A bulk exciton with Rashba coupling in both bands

In effective atomic units, H = ½p² + ½(σ_xp_y − σ_yp_x) + 0.1(τ_xp_y − τ_yp_x) − 1/r describes the relative motion at zero total momentum, with Pauli matrices σ and τ for the two carriers and no exchange. Enclose E, the lowest level with J_z = L_z + (σ_z + τ_z)/2 = 1 and odd parity in z, in the 3D continuum.

Bounds are rounded outwards (lower ones down, upper ones up). Gaps and percentages come from the printed numbers.

Without the attraction, H₀ has the lowest band ½p² − √((0.6p_y)² + (0.6p_x)²). Its minimum is at |p| = 0.6, where the energy is E₀ = −0.6²/2 = −0.18.

Absorbing the coupling into a matrix gauge field costs at most (0.36 + 0.36)/2, so the diamagnetic inequality in z > 0 gives E ≥ −0.125 − 0.36 = −0.485. Giving 0.225p² to the attraction puts its lowest level in this sector, n = 2, at −0.125/0.45. Then the band of H₀ − 0.225p² starts at −0.6²/1.1 = −18/55. Together, E ≥ −0.6051. From above, the trial function r e^(−λr) with nℓ, m, spin = 2p, 0, ↑↑ has ⟨H⟩ = 0.5λ² − 0.5λ, and λ = 0.5 gives E ≤ −0.125.

To prove E ≥ ε, show that H − ε has no negative eigenvalue. For a share t of the kinetic energy, write H − ε = [t(p² + λ²)/2 − 1/r] + W. The bracket is diagonal in the Sturmians, which are Coulomb functions with the common exponent λ and ⟨1/r⟩ = 1. Its entries are tλn − 1, with n = radial nodes + ℓ + 1, so only the first few are negative. If W ≥ 0, then W ≥ WP(PWP)⁻¹PW for any projector P (Aronszajn), and with P on a few Sturmians that leaves a finite matrix. For one function φ, with w = ⟨s, Wφ⟩ on each Sturmian s, the determinant changes sign, so that one negative eigenvalue is lifted, if ⟨φ, Wφ⟩ + Σw²/(tλn − 1) < 0. Sturmians left out of a table have w = 0.

Take t = 0.38, λ = 1 and ε = −0.49. Then the band of H₀ − 0.19p² starts at −0.6²/1.24 = −9/31. That is at least ε + tλ²/2 = −0.3, so W ≥ 0. For the single Sturmian φ with nℓ, m, spin = 2p, 0, ↑↑,
  Wφ = [1.24/r − 0.01 + ½(σ_xp_y − σ_yp_x) + 0.1(τ_xp_y − τ_yp_x)]φ.
The table has each operator's element between s and φ at λ = 1. By scaling, w is their sum with the weights −0.01, 0.5 and 0.1, plus 1.24 for s = φ.
s (nℓ, m, spin) | overlap | σ_xp_y − σ_yp_x | τ_xp_y − τ_yp_x | w | tλn − 1 | w²/(tλn − 1)
2p, 0, ↑↑ | 2 | 0 | 0 | 1.220 | −0.24 | −6.202
3p, 0, ↑↑ | −1 | 0 | 0 | 0.01000 | 0.14 | 7.1e-4
3d, 1, ↑↓ | 0 | 0 | −√2 | −0.1414 | 0.14 | 0.1428
3d, 1, ↓↑ | 0 | −√2 | 0 | −0.7071 | 0.14 | 3.571
The last column and ⟨φ, Wφ⟩ = 1.220 add up to −1.3 < 0. That lifts the bracket's only negative entry, so E ≥ −0.49.

Now P takes all Sturmians with n ≤ N. The upper bound is Rayleigh–Ritz's in the same shells, with its own λ, and both are checked in interval arithmetic.
N | functions | λ | t | lower | upper | gap/binding | seconds, given λ
2 | 1 | 0.95 | 0.39 | −0.49 | −0.12 | 2.4 | 0.008
3 | 4 | 0.9 | 0.33 | −0.405 | −0.260 | 0.94 | 0.008
4 | 9 | 0.9 | 0.284 | −0.368 | −0.308 | 0.39 | 0.009
6 | 25 | 0.8 | 0.278 | −0.3385 | −0.3306 | 0.051 | 0.01
8 | 49 | 0.8 | 0.27 | −0.33433 | −0.33361 | 0.0047 | 0.01
11 | 100 | 0.8 | 0.27 | −0.3339632 | −0.3339486 | 9.5e-5 | 0.02
15 | 196 | 0.8 | 0.27 | −0.333956774 | −0.333956718 | 3.6e-7 | 0.04
The binding energy obeys 0.153956718 ≤ E₀ − E ≤ 0.153956774, and relative gaps use its lower end. The earlier lower bounds fall short of the best upper one by 98.1% (diamagnetic inequality), 176% (shared kinetic energy) and 101% (one-function projection).

Perturbation theory from −1/8 adds −0.26 (ℓ = 2) at second order. Its total, −0.3850, is below the best lower bound by 33% of the binding energy.

Keeping only the lowest angular momenta, at N = 11 and the same λ, with t searched afresh:
max ℓ | its weight in ψ at N = 15 (uncertified) | lower | upper
1 | 0.2749 | −0.50 | −0.12
2 | 0.3750 | −0.405 | −0.264
3 | 0.2231 | −0.368 | −0.310
4 | 0.0814 | −0.347 | −0.3251
5 | 0.0322 | −0.3379 | −0.3313

The best Ritz function's moments (uncertified), with the first trial's in brackets, are ⟨1/r⟩ ≈ 0.275 (0.250), ⟨r⟩ ≈ 4.48 (5.00), ⟨σ_xp_y − σ_yp_x⟩ ≈ −0.664 (0), ⟨τ_xp_y − τ_yp_x⟩ ≈ −0.613 (0), ⟨σ_z⟩ ≈ 0.109 (1.00) and ⟨σ·τ⟩ ≈ 0.949 (1.00).

Other levels, bounded the same way:
sector | level | lower | upper | level − E ≥ | ≤
J_z = 0, even mirror parity, even in z | 1 | −0.79632 | −0.79631 | −0.46237 | −0.46235
J_z = 0, odd mirror parity, even in z | 1 | −0.64281 | −0.64280 | −0.30886 | −0.30884
J_z = 1, even in z | 1 | −0.73430 | −0.73424 | −0.40035 | −0.40028

The sector's lowest level of H + g(σ_xp_y − σ_yp_x) is concave in g, and its slope is the mean ⟨σ_xp_y − σ_yp_x⟩. So the chords between lower bounds at ±g and E ≤ −0.333956718 enclose that mean.
g | lower at g | lower at −g | mean ≥ | ≤
0.1 | −0.404970270 | −0.272222320 | −0.711 | −0.617
0.01 | −0.340640418 | −0.327365842 | −0.6684 | −0.6590
0.002 | −0.335286085 | −0.332631172 | −0.6647 | −0.6627